Consistent marginals for the spin-3/2 Heisenberg sawtooth chain

Each cell n ∈ ℤ has spins aₙ and bₙ of length 3/2 (ħ = 1), and

H = Σₙ [aₙ·bₙ + bₙ·aₙ₊₁ + aₙ·aₙ₊₁].

Bound the ground-state energy per cell, e, by requiring a cluster's density matrix to look translation invariant.

Gaps and percentages come from the printed, rounded numbers, unless stated otherwise.

On the consecutive sites a₁, b₁, a₂, b₂ (written a₁…b₂), sharing each term equally among its copies gives

K = (1/2) (a₁·b₁ + a₂·b₂) + b₁·a₂ + a₁·a₂,

whose translates add up to H. The lowest sectors of K begin at −5.121 for total spin 1 (9 multiplets), −5.773 for 2 (11) and −5.839 for 3 (10). So e ≥ −5.839 (bounds are verified and rounded outwards). Averaged over translations, the true state has the same reduced density matrix (marginal) on a₁b₁ and a₂b₂, and minimizing ⟨K⟩ under that condition raises the bound to −4.983. To see what matters, each row below requires one more operator to have the same mean on all its copies in the cluster. Each was picked for its gain and simplicity, from up to 13 tried at that step.

operator | copies' means in the previous optimal density matrix | e ≥ | part of the full gain so far
(aₙ·bₙ)³ | 11.39, −23.22 | −5.058 | 91%
aₙ·bₙ | −2.17, −1.85 | −4.995 | 99%

The multipliers of these conditions add terms that cancel between translates. Rounded, they give the certificate

K′ = 0.3 a₁·b₁ + 0.7 a₂·b₂ + b₁·a₂ + a₁·a₂ + 0.06 (a₁·b₁)³ − 0.06 (a₂·b₂)³.

The lowest sectors of K′ begin at −5.0211 for total spin 1, −4.951 for 2 and −4.884 for 3. So e ≥ −5.022. The last row's −4.995 uses the multipliers before rounding, and the full −4.983 uses all the conditions, in separate certificates.

On a₁…a₃, equal shares give −5.00001, and equal marginals on a₁b₁a₂ and a₂b₂a₃ give −4.643.

operator | copies' means in the previous optimal density matrix | e ≥ | part of the full gain so far | lost if only this row is dropped (from unrounded values)
aₙ·bₙ | −2.75, −1.12 | −4.825 | 49% | 2%
bₙ·aₙ₊₁ | −1.59, −2.73 | −4.742 | 72% | 2%
(aₙ·bₙ)³ | −11.78, −15.02 | −4.703 | 83% | 2%
(bₙ·aₙ₊₁)³ | −15.46, −12.16 | −4.656 | 96% | 1%
(aₙ·bₙ)² | 4.61, 4.94 | −4.655 | 97% | 0.4%
{bₙ·aₙ, aₙ·aₙ₊₁} (anticommutator) | 1.63, 1.34 | −4.654 | 97% | 3%
{aₙ·aₙ₊₁, aₙ₊₁·bₙ} (anticommutator) | 1.28, 1.82 | −4.645 | 99% | 2%

Rounded, the multipliers of these conditions give

K″ = 0.38 a₁·b₁ + 0.62 a₂·b₂ + 0.605 b₁·a₂ + 0.395 b₂·a₃ + 0.5 a₁·a₂ + 0.5 a₂·a₃ + 0.01 (a₁·b₁)³ − 0.01 (a₂·b₂)³ − 0.005 (b₁·a₂)³ + 0.005 (b₂·a₃)³ + 0.005 (a₁·b₁)² − 0.005 (a₂·b₂)² + 0.02 {b₁·a₁, a₁·a₂} − 0.02 {b₂·a₂, a₂·a₃} − 0.02 {a₁·a₂, a₂·b₁} + 0.02 {a₂·a₃, a₃·b₂}.

The lowest sectors of K″ begin at −4.669 for total spin ½, −4.659 for 3/2 and −4.637 for 5/2. So e ≥ −4.669. The last row's −4.645 uses the multipliers before rounding, and the full −4.643 uses all the conditions, in separate certificates.

Matrix-product states of bond dimension χ give e ≤ −4.206 (χ = 2), −4.463 (χ = 4), −4.519 (χ = 8), −4.536 (χ = 16) and −4.541 (χ = 32). The best product state found has −3.375, so the correlation energy is about 1.166. The table's three lower bounds impose no condition, equal means for the terms of H, and equal marginals. The gap from the third to −4.541 is given relative to the correlation energy.

best cluster tried of each length | states | no condition | terms of H | marginals | gap | time
a₁b₁a₂ | 64 | −5.25 | −5.25 | −5.25 | 61% | 0.3 s
a₁…b₂ | 256 | −5.839 | −5.25 | −4.983 | 38% | 0.1 s
a₁…a₃ | 1024 | −5.00001 | −4.742 | −4.643 | 8.7% | 0.3 s
a₁…b₃ | 4096 | −5.351 | −4.742 | −4.631 | 7.7% | 1 s

Hence −4.631 ≤ e ≤ −4.541. The lower bound comes from the marginals on a₁…b₃, by a separate certificate that is not printed. On a₁…b₃, operators outside H close 55% of the gap left at −4.742.

uncertified mean | optimum on 4 spins | on 6 | trial state
aₙ·bₙ | −1.862 | −1.863 | −1.831
bₙ·aₙ₊₁ | −1.560 | −1.852 | −1.831
aₙ·aₙ₊₁ | −1.560 | −0.915 | −0.880
(aₙ·bₙ)³ | −14.549 | −14.350 | −13.953